Making a bootstrap see the offset charge of a circuit of four Josephson junctions on three islands

Superconducting islands 1, 2 and 3 and the ground, 0, are joined by the junctions 1–0, 1–2, 1–3 and 2–0. A junction of the default area, 1, has capacitance C and Josephson energy 0.25, in units of e²/2C. A further capacitance 2C joins each of 1–0, 2–0 and 3–0. H = 4(n − g)ᵀc⁻¹(n − g) + V, where c is the capacitance matrix in units of C, nⱼ = −i ∂/∂φⱼ counts Cooper pairs, with no cut-off, the offset charges are g = (0.1, 0.5, 0), and
  V = −0.25 cos φ₁ − 0.25 cos φ₂ − 0.25 cos(φ₁ − φ₃) − 0.25 cos(φ₁ − φ₂).
Bound the ground energy E₀.

Bounds, including those on the charging energy, ε and the shift, are rounded outwards (lower ones down, upper ones up). Gaps and percentages come from the printed numbers.

Here c = [5, −1, −1; −1, 4, 0; −1, 0, 3], so the charging energy at g = 0 is (48n₁² + 24n₁n₂ + 32n₁n₃ + 56n₂² + 8n₂n₃ + 76n₃²)/53. With the offsets it is (1200n₁² + 600n₁n₂ + 800n₁n₃ + 1400n₂² + 200n₂n₃ + 1900n₃² − 540n₁ − 1460n₂ − 180n₃ + 392)/1325. With uⱼ = exp(iφⱼ), n − g has the same commutators as n, so squares alone can't prove more than the ground energy at g = 0. But charges are integers, which makes each of these products P nonnegative:
  n₁(n₁ − 1), n₂(n₂ − 1), n₃(n₃ − 1), (n₁ + n₂)(n₁ + n₂ − 1), (n₁ + n₃)(n₁ + n₃ − 1), (n₂ + n₃)(n₂ + n₃ − 1), (n₁ − n₃)(n₁ − n₃ − 1), (n₁ − n₂)(n₁ − n₂ + 1), (n₂ − n₃)(n₂ − n₃ − 1), (n₁ + n₂ + n₃)(n₁ + n₂ + n₃ − 1)

Subtracting
  0.7n₂(n₂ − 1)
leaves the charging energy (2400n₁² + 1200n₁n₂ + 1600n₁n₃ + 945n₂² + 400n₂n₃ + 3800n₃² − 1080n₁ − 1065n₂ − 360n₃ + 784)/2650, which is at least 0.175 for all real n. Its offset can only raise the energy, so E₀ ≥ 0.175 + min ε, where ε is the local energy of any exp F under (480n₁² + 240n₁n₂ + 320n₁n₃ + 189n₂² + 80n₂n₃ + 760n₃²)/530 + V. Take
  F = 0.18 cos φ₁ + 0.5 cos φ₂ + 0.12 cos(φ₁ − φ₃) + 0.24 cos(φ₁ − φ₂)
  ∂₁F = −0.18 sin φ₁ − 0.12 sin(φ₁ − φ₃) − 0.24 sin(φ₁ − φ₂)
  ∂₂F = −0.5 sin φ₂ + 0.24 sin(φ₁ − φ₂)
  ∂₃F = 0.12 sin(φ₁ − φ₃)
  ε = (−251901 − 271900 cos φ₁ − 267760 cos φ₂ − 34560 cos φ₃ + 38880 cos 2φ₁ + 54000 cos(φ₁ + φ₂) − 110500 cos(φ₁ − φ₃) − 201700 cos(φ₁ − φ₂) + 118125 cos 2φ₂ − 34560 cos(φ₂ − φ₃) + 34560 cos(2φ₁ − φ₃) + 77760 cos(2φ₁ − φ₂) + 24000 cos(φ₁ + φ₂ − φ₃) − 24000 cos(φ₁ − φ₂ − φ₃) + 41400 cos(φ₁ − 2φ₂) + 33120 cos(2φ₁ − 2φ₃) + 34560 cos(2φ₁ − φ₂ − φ₃) + 61776 cos(2φ₁ − 2φ₂))/2650000
A sum of squares proves ε ≥ −0.34, so E₀ ≥ −0.165. On the charge states (−1, 0, 0), (−1, 1, 0), (0, 0, 0), (0, 1, 0), (1, 0, 0), (1, 1, 0),
  H = [2132/1325, −0.125, −0.125, 0, 0, 0; −0.125, 1472/1325, −0.125, −0.125, 0, 0; −0.125, −0.125, 392/1325, −0.125, −0.125, 0; 0, −0.125, −0.125, 332/1325, −0.125, −0.125; 0, 0, −0.125, −0.125, 1052/1325, −0.125; 0, 0, 0, −0.125, −0.125, 1592/1325],
and the vector (0.09, 0.23, 0.86, 1, 0.34, 0.15) gives E₀ ≤ 0.055.

Level L imposes ⟨O†O⟩ ≥ 0 on products of up to L of V's exponentials, or up to L − 1 and one charge, and ⟨O†PO⟩ ≥ 0 on products of up to L − 1. The duals are checked exactly. The gap is the distance to the best upper bound, relative to the shift E₀(g) − E₀(0) ≈ 0.134.

L | free moments | lower bound without P | with P | gap | seconds
1 | 38 | −0.22 | −0.13 | 1.1 | 0.07
2 | 340 | −0.1209 | 0.0100 | 0.046 | 8

A trial state with all |nⱼ| ≤ 9 gives E₀ ≤ 0.0162. At g = 0, the last bound without P and a similar trial state put E₀(0) in [−0.1209, −0.1180], so the shift lies in [0.1280, 0.1371]. At level 2 the heaviest term with P is about 0.64 O†PO, with P = n₂(n₂ − 1) and O ≈ 1 − 0.1u₂ − 0.1u₂⁻¹, rounded to tenths and without any smaller terms.

kept at level 2 (selected cases) | lower bound | part of the full gain
no P | −0.1209 | 0%
only ⟨P⟩ ≥ 0 | −0.0337 | 66.6%
only single islands' P | 0.0044 | 95.7%
only P = n₁(n₁ − 1) | −0.1156 | 4.0%
only P = n₂(n₂ − 1) | 0.0015 | 93.5%
only P = n₃(n₃ − 1) | −0.1209 | 0%
only P = (n₁ + n₂)(n₁ + n₂ − 1) | −0.0670 | 41.2%
only P = (n₁ + n₃)(n₁ + n₃ − 1) | −0.1161 | 3.7%
only P = (n₂ + n₃)(n₂ + n₃ − 1) | −0.0456 | 57.5%
only P = (n₁ + n₂ + n₃)(n₁ + n₂ + n₃ − 1) | −0.0693 | 39.4%
everything | 0.0100 | 100%

The last optimum without P has ⟨n⟩ = g, and its least ⟨P⟩ is ⟨n₂(n₂ − 1)⟩ = −0.19, which no integer charge allows.

As the first offset varies:

g₁ | E₀, from level 2 and a trial state
0 | [0.0076, 0.0122]
0.2 | [0.0202, 0.0275]
0.3 | [0.0365, 0.0436]
0.4 | [0.0520, 0.0589]